Building the Kantorovich potential of four electrons on 8 sites of a square lattice

A finite lattice model has four electrons, at most one per site. The sites are A (0,0), B (1,0), C (0,1), D (1,1), E (2,1), F (3,1), G (0,2), H (1,2):

  A B
  C D E F
  G H

The screened pair energy 100 exp(−r/2)/r is rounded to w = 61, 35, 18, 15, 7, 7 at squared distances r² = 1, 2, 4, 5, 9, 10. The mean occupations are ρ = A 0.6, B 0.4, C 0.95, D 0.55, E 0.3, F 0.25, G 0.55, H 0.4. A plan is a mixture of configurations (lists of occupied sites) with these means, and V is the least mean repulsion of any plan. No quantum state with these occupations has less.

The pair energies are
   B  C  D  E  F  G  H
A 61 61 35 15  7 18 15
B    35 61 35 15 15 18
C       61 18  7 61 35
D          61 18 35 61
E             61 15 35
F                 7 15
G                   61

Given any potential u on the sites, call a configuration's repulsion minus its sum of u its net energy. If c is the lowest of the 70 net energies, averaging gives V ≥ c + Σ u_i ρ_i. Start from the Hartree potential Σ_{j≠i} w_ij ρ_j, rounded: u = A 124, B 133, C 139, D 170, E 111, F 55, G 125, H 131. The lowest is ADFG, with c = 120 − 124 − 170 − 55 − 125 = −354, so V ≥ −354 + 521.35 = 167.35.

If every lowest configuration has at most k electrons in a set S, but ρ(S) > k, raising u on S by δ gains δ(ρ(S) − k), until a fuller configuration ties. Each step scans many sets for an S with a large gain. It lists the configurations that are lowest, then one that ties with them soonest and its present net energy.
1. S = CD has ρ = 1.5 but gets 1 from ADFG. BCDH has 2 there, at 271 − 133 − 139 − 170 − 131 = −302, so δ = 52. Now u = (124, 133, 191, 222, 111, 55, 125, 131), c = −406, V ≥ 193.35.
2. S = ABCEFGH has ρ = 3.45 but gets 3 from ADFG, BCDH. BCEH has 4 there, at 176 − 133 − 191 − 111 − 131 = −390, so δ = 16. Now u = (140, 149, 207, 222, 127, 71, 141, 147), c = −454, V ≥ 200.55.
3. S = ACGH has ρ = 2.5 but gets 2 from ADFG, BCDH, BCEH. ACDH has 3 there, at 268 − 140 − 207 − 222 − 147 = −448, so δ = 6. Now u = (146, 149, 213, 222, 127, 71, 147, 153), c = −466, V ≥ 203.55.
4. S = ABCG has ρ = 2.5 but gets 2 from ACDH, ADFG, BCDH, BCEH. BCDG has 3 there, at 268 − 149 − 213 − 222 − 147 = −463, so δ = 3. Now u = (149, 152, 216, 222, 127, 71, 150, 153), c = −472, V ≥ 205.05.
5. S = ACEG has ρ = 2.4 but gets at most 2 from ACDH, ADFG, BCDG, BCDH, BCEH. ADEG has 3 there, at 179 − 149 − 222 − 127 − 150 = −469, so δ = 3. Now u = (152, 152, 219, 222, 130, 71, 153, 153), c = −478, V ≥ 206.25.
6. S = ABCFGH has ρ = 3.15 but gets at most 3 from ACDH, ADEG, ADFG, BCDG, BCEH. BCFH has 4 there, at 125 − 152 − 219 − 71 − 153 = −470, so δ = 8. Now u = (160, 160, 227, 222, 130, 79, 161, 161), c = −502, V ≥ 207.45.
7. S = ACEG has ρ = 2.4 but gets at most 2 from ACDH, ADFG, BCDG, BCEH, BCFH. ACDG has 3 there, at 271 − 160 − 227 − 222 − 161 = −499, so δ = 3. Now u = (163, 160, 230, 222, 133, 79, 164, 161), c = −508, V ≥ 208.65.
8. S = ABCF has ρ = 2.2 but gets 2 from ACDG, ACDH, ACEH, ADFG, BCDG, BCEG, BCEH. ACDF has 3 there, at 189 − 163 − 230 − 222 − 79 = −505, so δ = 3. Now u = (166, 163, 233, 222, 133, 82, 164, 161), c = −514, V ≥ 209.25.

The lowest configurations can now be mixed into ρ, and such a plan attains the bound:
probability | configuration | repulsion | sum of u
0.25 | ACDG | 61 + 35 + 18 + 61 + 61 + 35 = 271 | 785
0.25 | ACEH | 61 + 15 + 15 + 18 + 35 + 35 = 179 | 693
0.2 | BCDG | 35 + 61 + 15 + 61 + 61 + 35 = 268 | 782
0.15 | BCFH | 35 + 15 + 18 + 7 + 35 + 15 = 125 | 639
0.05 | ACDF | 61 + 35 + 7 + 61 + 7 + 18 = 189 | 703
0.05 | ADFG | 35 + 7 + 18 + 18 + 35 + 7 = 120 | 634
0.05 | BCEG | 35 + 35 + 15 + 18 + 61 + 15 = 179 | 693
Hence V = 0.25·271 + 0.25·179 + 0.2·268 + 0.15·125 + 0.05·189 + 0.05·120 + 0.05·179 = 209.25, which is 51.12 below the mean field, Σ_{i<j} w_ij ρ_i ρ_j ≈ 260.37. Relative to that 51.12, the gap was 82% initially, 17% after step 2, 8.2% after step 4, 3.5% after step 6 and 1.2% after step 7.